Whole electrons as constraints: HPCHNH as the C–N bond stretches, (5e, 5o)

The model geometry is planar Cs, with these bond lengths in Å: C–N 1.28; C–P 1.81; N–H1 1.02; C–H2 1.10; P–H3 1.43. Angles: P–C–N 123°, H2–C–N 123°, H1–N–C 111°, H3–P–C 93°. Dihedrals: P–C–N–H1 180°, H3–P–C–N 0°. From there C–N is set to r = 1.28, 2.6, 3.2 and 4.1 Å, the pieces moving rigidly. At each point H is the Coulomb Hamiltonian of 5 electrons in the 5 active orbitals of a ²A″ CASSCF/cc-pVDZ solution, with 13 inner orbitals (12 a′, 1 a″) kept full. This finite model is defined by its integrals in double precision, and its lower bounds say nothing about the continuum.

The active orbitals are rotated to diagonalize their Löwdin population on one side of the bond, A (N and H1), assigned to A if that exceeds ½, and made natural within each side. At 4.1 Å, A has orbitals 1 and 2 of these (Cs labels):
1 (a″): N 2pπ
2 (a′): N 2p
3 (a″): π(C–P); P 3p 53%, C 2p 46%
4 (a′): on C; C 2p 73%, C 2s 19%
5 (a″): π*(C–P); C 2p 53%, P 3p 47%

E(r) is H's lowest doublet eigenvalue, in millihartree (mEh) from −434.815 hartree, and the stretching energy is E(4.1 Å) − E(1.28 Å). Do the density-matrix lower bounds share out fractions of an electron, and what does it buy to forbid that?

Energy bounds are rounded outwards (lower ones down, upper ones up). The gaps and percentages that follow come from the printed numbers, and are rounded up where marked ≤.

⟨H⟩ is linear in the one- and two-electron density matrices (the moments), so its minimum under conditions that every state obeys is a lower bound, here certified in interval arithmetic. The minimizing moments are called the optimum. With annihilators a, occupations n = a†a and their total N, ⟨B†B⟩ ≥ 0 for any linear combination B of monomials aa (D), a†a† (Q) or a†a (G). For aaa (T1) or a†aa (T2), the three-electron terms cancel in ⟨B†B + BB†⟩ ≥ 0. With S_z = S = 1/2, the sum rules are ⟨X(N↑ − 3)⟩ = ⟨X(N↓ − 2)⟩ = ⟨XS₊⟩ = 0 for X = 1 or a†a.

A count K, meaning a sum of occupations with integer coefficients, has integer eigenvalues, so ⟨(K − j)(K − j − 1)⟩ ≥ 0 for every whole j. This cut is linear in the moments. It says that if ⟨K⟩ has the fractional part f, then K's variance is at least f(1 − f), where G only asks for 0.

Full CI gives a numerically exact trial state Ψ, and a stretching energy of 174.348 mEh. Each lower bound below is followed by its gap to the trial energy, as a share of that. N_A counts the active electrons on A, and is listed by its mean and variance (rounded and uncertified).
r | E ≤ | N_A in Ψ | E ≥ by DQG | its N_A | E ≥ by DQG+T1+T2 | its N_A
1.28 Å | −0.076 | 2.158, 0.616 | −2.024 (1.1%) | 2.157, 0.603 | −0.115 (0.022%) | 2.157, 0.615
2.6 Å | 167.138 | 2.007, 0.061 | 162.65 (2.6%) | 2.008, 0.063 | 167.004 (0.077%) | 2.007, 0.062
3.2 Å | 173.217 | 2.000, 0.009 | 169.70 (2.0%) | 2.000, 0.010 | 173.199 (0.010%) | 2.000, 0.009
4.1 Å | 174.272 | 2.000, 0.000 | 171.11 (1.8%) | 2.000, 0.001 | 174.271 (≤ 0.00058%) | 2.000, 0.000
At 4.1 Å neither optimum clearly breaks the cut for N_A, but other counts can still be too sharp.

At 4.1 Å, Ψ has the leading weights |11210⟩ 0.866, |11012⟩ 0.088, |11111⟩ 0.045, |10220⟩ 0.00022 (digits are occupations), and the mean occupations 1.00, 1.00, 1.78, 1.00, 0.22. The DQG optimum has 1.00, 1.00, 1.77, 1.00, 0.23. A search over coefficients 0 and ±1 now adds, at first one at a time, cuts that are violated by over 0.001 (n with no arrow counts both spins). Each line describes the optimum under the cuts above it, only the first few are shown, and a sum marked ≈ was taken before rounding. From DQG, each line's cut is the best of up to six tried.

From DQG, where E ≥ 171.11:
K = n₁ + n₃ + n₅↑ − n₄ has the mean 1.8798 and the variance 0.1018, below 0.8798×0.1202 = 0.1058 (in Ψ, 1.8843 and 0.1028). Imposing ⟨(K − 1)(K − 2)⟩ ≥ 0 gains next to nothing.
K = n₁ + n₄ − n₂ − n₃↓ has the mean 0.1127 and the variance 0.0945, below 0.1127×0.8873 = 0.1000 (in Ψ, 0.1057 and 0.0963). Imposing ⟨K(K − 1)⟩ ≥ 0 gives E ≥ 171.12, with 0.3% of the gap closed so far.

At 2.6 Å, the orbitals are 1 [N 2p, a′], 2 [N 2pπ, a″], 3 [π(C–P), a″], 4 [on C, a′] and 5 [π*(C–P), a″], with the first 2 on A. Ψ has the leading weights |11210⟩ 0.821, |11012⟩ 0.082, |11111⟩ 0.035, |21200⟩ 0.030, and the mean occupations 1.01, 1.00, 1.79, 0.99, 0.21. The DQG optimum has 1.01, 1.00, 1.78, 1.00, 0.22.

From DQG, where E ≥ 162.65:
K = n₂ + n₃ + n₅↓ − n₁ − n₄ has the mean 0.883 and the variance 0.087, below 0.883×0.117 = 0.103 (in Ψ, 0.897 and 0.093). Imposing ⟨K(K − 1)⟩ ≥ 0 gains next to nothing.
K = n₃ + n₅↓ has the mean 1.8858 and the variance 0.0955, below 0.8858×0.1142 = 0.1012 (in Ψ, 1.8967 and 0.0930). Imposing ⟨(K − 1)(K − 2)⟩ ≥ 0 gives E ≥ 162.69, with 0.9% of the gap closed so far.
K = n₁ + n₄ has the mean 2.0022 and the variance 0.0006, below 0.0022×0.9978 = 0.0022 (in Ψ, 2.0000 and 0.0002). Imposing ⟨(K − 2)(K − 3)⟩ ≥ 0 gives E ≥ 162.70, with 1.1% of the gap closed so far.

The lower bounds after up to 24 such cuts each (at most 12 a round), with the share of each gap that the cut for N_A alone closes, and that all of them close (– if the search found none violated by over 0.001 at the start, or there was no gap):
r | DQG and cuts | N_A alone | all cuts | DQG+T1+T2 and cuts | N_A alone | all cuts
1.28 Å | −2.024 (1.1%) | – | – | −0.115 (0.022%) | – | –
2.6 Å | 162.71 (2.5%) | – | 1.3% | 167.004 (0.077%) | – | –
3.2 Å | 169.72 (2.0%) | – | 0.6% | 173.199 (0.010%) | – | –
4.1 Å | 171.12 (1.8%) | – | 0.3% | 174.271 (≤ 0.00058%) | – | –

At 4.1 Å, DQG with cuts (3.8 s, the whole search included) is still looser than DQG+T1+T2 without (0.9 s). In this orbital space the stretching energy is at least 171.11 − (−0.076) = 171.186 mEh by DQG, and at least 174.271 − (−0.076) = 174.347 by DQG+T1+T2.